Is there a gap in the truncated ν = 1/3 Haldane pseudopotential on a thin cylinder?

Spinless fermions fill an infinite row of Landau orbitals, at any filling, with H = Σ(nᵢnᵢ₊₂ + κqᵢ†qᵢ), qᵢ = cᵢ₊₁cᵢ₊₂ − λcᵢcᵢ₊₃, κ = 4 and λ = 1/4. Each nᵢnᵢ₊₂ is shared equally by the two four-site terms that contain it. In occupation numbers H = Σhᵢ, where hᵢ acts on 4 consecutive sites as (17/4)P₁ + (1/2)P₂ + (9/2)P₃ + (3/4)P₄ + (21/4)P₅, with orthogonal projectors on
P₁: 4|0110⟩ − |1001⟩
P₂: the span of |0101⟩, |1010⟩
P₃: the span of |0111⟩, |1110⟩
P₄: the span of |1011⟩, |1101⟩
P₅: |1111⟩
Bound Δ, the infimum of the positive spectrum over all finite defects and domain walls between zero-energy states.

All bounds are rounded outwards (lower ones down, upper ones up). The percentage width comes from the printed bounds, as does the percentage after “at least”, which is rounded down.

The moves conserve the count N(1). Up to period 3, the repeating pattern on which no term acts is 0.

Upper bounds. H maps a finite defect in such patterns only to other shapes and positions of it, and any positive level among these is at least Δ. A search of hundreds of defects for low levels gave these examples:
- …000 11 000… and …000 1001 000… form a closed class, which stays in place. On it 4H = [[16,−4], [−4,1]]. Here there is 1 zero mode, and the next level is 17/4.
- …000 1011 000…, …000 11001 000… and …000 100101 000… form a closed class, which stays in place. On it 4H = [[21,−4,0], [−4,17,−4], [0,−4,5]]. Here the lowest level is at most 0.9266, a root of 64x³ − 688x² + 2060x − 1369.
- …000 1100011 000…, …000 10010011 000…, …000 11001001 000…, …000 10001101 000…, …000 10110001 000… and …000 100101001 000… form a closed class, which stays in place. On it 4H = [[32,−4,−4,0,0,0], [−4,18,0,−4,0,−4], [−4,0,18,0,−4,−4], [0,−4,0,21,0,0], [0,0,−4,0,21,0], [0,−4,−4,0,0,6]]. Here the lowest level is at most 0.861187, a root of 16x³ − 244x² + 996x − 687.

On 5 sites, h₁+h₂ splits the strings on which it acts into connected classes:
00101 (and 1 more with this spectrum): 1/2
00110 01001 (and 1 more with this spectrum): [[16,−4], [−4,1]]/4, eigenvalues 0, 17/4
00111 (and 1 more with this spectrum): 9/2
01010 (and 1 more with this spectrum): 1
01011 (and 1 more with this spectrum): 5/4
01101 10011 (and 1 more with this spectrum): [[19,−4], [−4,1]]/4, characteristic polynomial 16x² − 80x + 3, eigenvalues (10 − √97)/4, (10 + √97)/4
01110: 9
01111 (and 1 more with this spectrum): 39/4
10111 (and 1 more with this spectrum): 21/4
11011: 3/2
11111: 21/2

On 7 sites, h₁+h₂+h₃+h₄ has these lowest classes:
0000101 (and 3 more with this spectrum): 1/2
0001010 (and 2 more with this spectrum): 1
0001011 (and 1 more with this spectrum): 5/4
0001101 0010011 (and 1 more with this spectrum): [[19,−4], [−4,1]]/4, characteristic polynomial 16x² − 80x + 3, eigenvalues (10 − √97)/4, (10 + √97)/4
0010101 (and 1 more with this spectrum): 3/2
0010110 0011001 0100101 (and 1 more with this spectrum): [[21,−4,0], [−4,17,−4], [0,−4,3]]/4, characteristic polynomial 64x³ − 656x² + 1756x − 687, eigenvalues 0.470, 3.86, 5.92
0011010 0100110 0101001 (and 1 more with this spectrum): [[21,−4,0], [−4,17,−4], [0,−4,5]]/4, characteristic polynomial 64x³ − 688x² + 2060x − 1369, eigenvalues 0.927, 3.89, 5.93
0101010 (and 1 more with this spectrum): 2
0101101 0110011 1001011 (and 1 more with this spectrum): [[24,−4,0], [−4,17,−4], [0,−4,6]]/4, characteristic polynomial 8x³ − 94x² + 311x − 246, eigenvalues 1.15, 4.11, 6.49
0110101 1001101 1010011 (and 1 more with this spectrum): [[23,−4,0], [−4,20,−4], [0,−4,3]]/4, characteristic polynomial 16x³ − 184x² + 557x − 241, eigenvalues 0.517, 4.48, 6.50

A short certificate, checked exactly, is M = 0.33{h₁,h₂} + 0.35{h₂,h₃} + 0.32{h₃,h₄} + 0.5{h₁,h₃} + 0.5{h₂,h₄} + {h₁,h₄} + ΣᵢΣ_P aᵢ(P) g(P) Pᵢ ≥ 0, where h = Σg(P) P:
projector | g | a₁, a₂, a₃, a₄ | g − Σa
P₁ | 17/4 | 1.3, 0.5, 0.5, 1.27 | 0.68
P₂ | 1/2 | 0.08, −0.17, −0.17, 0.08 | 0.68
P₃ | 9/2 | 2.8, −0.8, −0.8, 2.62 | 0.68
P₄ | 3/4 | 0.7, −0.6, −0.65, 0.62 | 0.68
P₅ | 21/4 | 6.6, −4.3, −4.3, 6.57 | 0.68
The anticommutators have total weight 1 at each distance up to 3, as in H², and farther terms commute and have products ≥ 0. So the translates of M add up to at most H² − 0.68H, and Δ ≥ 0.68. On the tightest classes of connected states on which a term acts, M is
0000101 (and 3 more with this spectrum): 1/25
0001010: 23/200
0001101 0010011: [[877,−148], [−148,25]]/200, eigenvalues 0.000116, 4.51
0010100: 1/200
0010110 0011001 0100101: [[3476,−1504,200], [−1504,1327,−350], [200,−350,116]]/400, eigenvalues 0.00397, 1.60, 10.7
0011010 0100110 0101001: [[2357,−1205,200], [−1205,2482,−858], [200,−858,325]]/400, eigenvalues 0.00410, 3.42, 9.49
0101000: 3/25
0101100 0110010 1001010: [[2375,−1205,200], [−1205,2530,−870], [200,−870,326]]/400, eigenvalues 0.00280, 3.49, 9.58
0101101 0110011 1001011: [[3854,−1301,200], [−1301,2530,−970], [200,−970,578]]/400, eigenvalues 0.367, 5.12, 11.9
0110100 1001100 1010010: [[3563,−1519,200], [−1519,1330,−350], [200,−350,116]]/400, eigenvalues 0.00445, 1.62, 10.9
0110101 1001101 1010011: [[5393,−2019,200], [−2019,2434,−446], [200,−446,116]]/400, eigenvalues 0.0630, 3.70, 16.1
1010110 1011001 1100101: [[5308,−2004,200], [−2004,2479,−449], [200,−449,116]]/400, eigenvalues 0.0654, 3.77, 15.9
1011000 1100100: [[1802,−299], [−299,50]]/400, eigenvalues 0.000944, 4.63
1011010 1100110 1101001: [[1942,−652,100], [−652,1241,−479], [100,−479,301]]/200, eigenvalues 0.417, 5.07, 11.9

Lower bounds. Let εₘ be the least nonzero level of m consecutive terms with open ends. Terms more than 3 apart commute, so their products are ≥ 0, and ‖h‖ ≤ 21/4. Squaring the block and adding its translates, as Knabe did, then gives Δ ≥ (mεₘ − 3² × 21/4)/(m − 3), which no length below makes positive. More flexibly, a semidefinite program makes Σᵢⱼhᵢhⱼ/(m − |i − j|) − γΣhᵢ/m + Y⊗1 − 1⊗Y ≥ 0 on the block, where Y acts on the excited states of m − 1 terms, within each class of strings that they connect. Over all translates Y cancels and only distant products are missing, so H² ≥ γH and Δ ≥ γ.
m | largest matrix | εₘ ≥ | in the class of | unknowns in Y | γ | seconds
4 | 3 | 0.0377 | 0001101 | 58 | 0.724 | 0.3
5 | 6 | 0.0356 | 01100011 | 138 | 0.846 | 0.8
6 | 6 | 0.0356 | 001100011 | 327 | 0.8572 | 2
7 | 10 | 0.0356 | 0001100011 | 760 | 0.8596 | 5
8 | 10 | 0.0356 | 00001100011 | 1756 | 0.861186 | 12
9 | 20 | 0.0356 | 000001100011 | – | not run | 2

What mattered at m = 8. Each version of that inequality is limited by a worst block state (uncertified), whose products at distance 0, 1, … add up to about the best γ, in units of its energy. With Y = 0 it has 41, 9, ≈0, <1, <1, ≈0, 9, 41% of its energy on successive terms (averaged over degenerate states), whereas Y forces equal shares.
version | % of its energy in the leading parts of h | products by distance | γ
Y = 0 | P₄: 83, P₁: 17 | 1.352, −1.488, ≈0, −0.012, ≈0, ≈0, ≈0, ≈0 | none
no products beyond distance 3 | P₂: 92, P₁: 7, P₄: 1 | 0.750, 0.468, −0.237, −0.238 | 0.742
full | P₂: 95, P₁: 4, P₄: 1 | 0.643, 0.477, −0.128, −0.132, ≈0, 0.002, ≈0, ≈0 | 0.861186

So 0.861186 ≤ Δ ≤ 0.861187, a width of under 0.001% of the upper bound. The level ε₉ ≤ 0.0357, with 43, 7, ≈0, ≈0, <1, ≈0, ≈0, 7, 43% of its energy on successive terms (averaged over its degenerate states), lies at least 95% below Δ: the ends put it inside the bulk gap.